Ground state of 3 logarithmic charges on the real line beside 1 fixed charge

3 classical unit charges move on the real line, with the pair energy −ln|x − x′|. Each also has the energy U(x) = x²/2 − 2x − 5 ln|x|, from a displaced harmonic trap and a charge 5 fixed at 0. Find the lowest energy E₀, and how many charges lie on each side of 0.

Bounds, including the cost of any other n, are rounded outwards (lower ones down, upper ones up). Gaps come from the printed bounds.

With the order fixed, and the number n of charges left of 0, every term is convex, so the energy lies above its tangent plane and a stationary point is that sector's minimum. Following Stieltjes, let y = Π(x − x_i). The force on x_i from the other mobile charges is y″/(2y′), and must equal U′ = x − 2 − 5/x. So xy″ + (−2x² + 4x + 10)y′ vanishes at all 3 zeros of y, and is a multiple of y. The leading power fixes the factor as −6x + λ, with λ still free.

Moving −6xy to the left leaves a tridiagonal eigenvalue problem for λ:
1 ↦ 6x
x ↦ 4x² + 4x + 10
x² ↦ 2x³ + 8x² + 22x
x³ ↦ 12x³ + 36x²
The leading minors of λ minus this matrix, by the three-term recursion, are
λ
λ² − 4λ − 60
λ³ − 12λ² − 116λ + 480
λ⁴ − 24λ³ − 44λ² + 2160λ − 1440

The last has 4 real roots. Each gives a y with a different n, as isolating its zeros in interval arithmetic shows, so every sector is covered. Σx and E use the unrounded zeros.
λ | Σx | zeros | n | E, at least
−9.066 | 10.533 | 2.5, 3.491, 4.542 | 0 | −20.686441
0.679 | 5.66 | −1.572, 3.025, 4.207 | 1 | −15.0866
10.859 | 0.57 | −1.972, −1.18, 3.723 | 2 | −5.4628
21.527 | −4.764 | −2.283, −1.543, −0.938 | 3 | 8.2955
Each sector attains its E, so −20.686441 ≤ E₀ ≤ −20.686440, with n = 0. Any other n costs at least 5.5 more. For n = 0, y ≈ x³ − 10.53x² + 35.94x − 39.64.

Cluster bounds, for comparison. Averaging over all subsets of m charges, E is 6/(m(m − 1)) times the mean energy of a subset in the weaker field tU, with t = (m − 1)/2. The same equation gives a subset's minimum. The last column is the gap per pair, relative to the unit coupling.
m | t | best positions | minimum | factor | lower bound | gap
2 | 1/2 | 2.674, 4.346 | −7.15660 | 3 | −21.470 | 26%